Weighted clusters for the spin-1/2 Heisenberg model on the pendant-spin Shastry–Sutherland lattice, J = (1, 1, 1)

Spins 1/2 sit on the infinite Shastry–Sutherland lattice with one extra site hanging from every site. Its 2D cell has eight sites (A1 to A4, B1 to B4), and A2(−1,0) is A2 shifted by (−1,0) cells. Each cell's 14 bonds form three symmetry classes:
class 1, J₁ = 1: A1–A2, A1–A2(−1,0), A1–A4, A1–A4(0,1), A2–A3, A2–A3(0,1), A3–A4, A3–A4(1,0) (making a connected net)
class 2, J₂ = 1: A1–A3(−1,1), A2–A4 (making dimers)
class 3, J₃ = 1: A1–B4, A2–B3, A3–B1, A4–B2 (to the pendant sites, making dimers)
H = Σ J Sᵢ·Sⱼ counts each bond once, with ħ = 1. Bound the ground-state energy per site, e.

Bounds are rounded outwards (lower ones down, upper ones up), and a tiny safety margin can shift even round values. Gaps and percentages come from the printed numbers.

Let c₁, c₂, c₃ be the means of ⟨S·S⟩ over each class. Then e = c₁ + 0.25 c₂ + 0.5 c₃. Adding angular momenta shows c₁ + c₂ + c₃ ≥ −5/4 on a three-arm star (A1, A2, B4, A3(−1,1)) and 3c₁ + c₃ ≥ −3/2 on a four-arm star (A1, A2, A4, B4, A2(−1,0)). Multiplying by 0.25 and 0.25 and summing gives e ≥ −0.6875.

Any state bounds e from above. These repeat a unit along the given cell vectors, perhaps with commuting or disjoint gates on top, so that interval arithmetic can evaluate them on the infinite lattice.
optimized unit | repeated by | e ≤
eight unentangled spins | (1,0) (0,1) | −0.3125 + 10⁻⁶
eight spins with 14 commuting gates exp(−iθSᶻSᶻ), one a bond, in local axes | (1,0) (0,1) | −0.4402
one 16-site cluster | (1,0) (0,2) | −0.4423
one 16-site cluster joined by two 4-site gates | (1,0) (0,2) | −0.4570

For Anderson's cluster bound, spread one cell's total couplings, 8 for c₁, 2 for c₂ and 4 for c₃, over the matching terms in a cluster, to make an operator W. Averaged over its symmetry copies, ⟨W⟩ = 8e in the ground state, so e ≥ λ/8 for its lowest eigenvalue λ. The weights can be tuned, and other terms added with weights that cancel over equivalent places, since neither changes that average. These are six of 50 clusters tried with tuned weights, each the best trade-off of bound and simplicity in its size range, except III, picked as a weaker contrast:
I, a class-2 bond with two of its eight neighbours and two further sites: A1, A3(−1,1), A2(−1,0), A4(0,1), B2(0,1), B3(−1,0)
II, A1 with its six neighbours and one further site: A1, A3(−1,1), B4, B1(−1,1), A2(−1,0), A4(0,1), A2, A4
III, a class-2 bond with two of its eight neighbours and four further sites: A1, A3(−1,1), A2(−1,0), A4(0,1), B2(0,1), B3(−1,0), A2(0,1), A4(−1,0)
IV, a class-2 bond with its eight neighbours: A1, A3(−1,1), A2(−1,0), A4(0,1), B4, B1(−1,1), A2, A4, A2(−1,1), A4(−1,1)
V, a class-2 bond with its eight neighbours and two further sites: A1, A3(−1,1), A2(−1,0), A4(0,1), B4, B1(−1,1), B2(0,1), B3(−1,0), A2, A4, A2(−1,1), A4(−1,1)
VI, a class-2 bond with its eight neighbours and six further sites: A1, A3(−1,1), A2(−1,0), A4(0,1), B4, B1(−1,1), B2(0,1), B3(−1,0), A2, A4, A2(−1,1), A4(−1,1), A1(−1,0), A1(0,1), A3(−1,0), A3(0,1)

The table has certified lower bounds on e, with the number of free weights in brackets. The gap is from a row's best bound to the best trial state's energy, relative to that energy's magnitude, 0.4570.
cluster | sites | bonds by class | equal weights | tuned weights | added pair terms | added four-site terms | gap | seconds
I | 6 | 4+1+2 | −0.5626 | none free | none free | none free | 23% | <0.1
II | 8 | 6+2+2 | −0.5715 | −0.5087 (4) | −0.5074 (6) | −0.5070 (16) | 11% | 0.1
III | 8 | 4+3+2 | −0.6185 | −0.5544 (1) | none free | none free | 21% | 0.1
IV | 10 | 8+3+2 | −0.5617 | −0.5060 (2) | none free | none free | 11% | 0.2
V | 12 | 8+3+4 | −0.5515 | −0.4967 (3) | −0.4964 (4) | −0.4963 (6) | 8.6% | 0.4
VI | 16 | 16+3+4 | −0.6348 | −0.4955 (5) | −0.4908 (14) | not run | 7.4% | 22
On VI, tuned weights close 78% of the gap from −0.6348 and added pair terms 2.6%.

Number the sites of V from 1 to 12. Each row's terms share its weight evenly.
for | terms | equal weight | mean in a ground state of that W | tuned weight
c₁ | 1–3, 1–4, 2–3, 2–4 | 4 | −0.208 | 4.43
c₁ | 1–9, 1–10, 2–11, 2–12 | 4 | 0.000 | 3.57
c₂ | 1–2 | 2/3 | 0.029 | 1.39
c₂ | 9–10, 11–12 | 4/3 | −0.750 | 0.61
c₃ | 1–5, 2–6 | 2 | −0.653 | 3.18
c₃ | 3–8, 4–7 | 2 | −0.647 | 0.82
Equal weights let c₁ be −0.208 on 1–3 but 0.000 on the equivalent 1–9. Tuning gives these two terms the weights 1.1 and 0.89, and both means become −0.231 in a mixture of the tuned W's lowest states. For total Sᶻ = 0, 1, 2, 3, 4, W's lowest levels are −3.9739, −3.9730, −3.9730, −3.7398, −3.4437, and no other sector goes below the least of them. With these rounded weights, interval Cholesky factorization proves W ≥ −3.9740, so e ≥ −0.4968. The table's −0.4967 comes from a separate certificate, with the weights tuned to seven decimals.

That optimum still tells apart operators that the lattice makes equivalent. Added terms equalize the set below.
added terms | mean beforehand | weight
S·S on 1–7, 1–8, 2–7, 2–8 | 0.174 | −0.94
S·S on 5–9, 5–10, 6–11, 6–12 | 0.179 | 0.94
The six earlier weights are now 4.16, 3.84, 1.52, 0.48, 3.13, 0.87. With this rounding, W ≥ −3.9713, so e ≥ −0.4965, a gain of 0.0003. The table's −0.4964 comes from a separate certificate, with the weights tuned to seven decimals.

The best lower bound is the table's entry for VI with added pair terms, whose certificate isn't printed. So −0.4908 ≤ e ≤ −0.4570, which is 0.1445 to 0.1783 below the unentangled state's −0.3125. Diagonalizing 16 sites with periods (1,1) (1,−1) gives an uncertified −0.4750.
uncertified mean | optimum of cluster VI | best trial state | difference × coefficient in e
c₁ | −0.2050 | −0.2186 | −0.0136
c₂ | −0.0214 | 0.1025 | 0.0310
c₃ | −0.5608 | −0.5282 | 0.0163
The last column adds up to 0.0337, which differs from cluster VI's gap of 0.0338 owing to rounding.

Retuning cluster V, without added terms, at other values of J₃ gives these bounds, beside its uncertified means:
J₃ | e ≥ | c₁ | c₂ | c₃
0.25 | −0.3425 | −0.35 | 0.14 | −0.26
0.5 | −0.3818 | −0.32 | 0.12 | −0.37
0.75 | −0.4336 | −0.28 | 0.08 | −0.46
1.25 | −0.5686 | −0.19 | −0.01 | −0.60
1.5 | −0.6467 | −0.15 | −0.04 | −0.64
2 | −0.8136 | −0.11 | −0.06 | −0.69
Used as a trial state at another J₃, the original ground state has energy e + (0.5 c₃)(J₃ − 1), which can't be below that row's bound. Since e ≤ −0.4570, J₃ = 2 gives c₃ ≥ (−0.8136 + 0.4570)/0.5 ≥ −0.714 and J₃ = 0.25 gives c₃ ≤ (−0.3425 + 0.4570)/(−0.375) ≤ −0.305.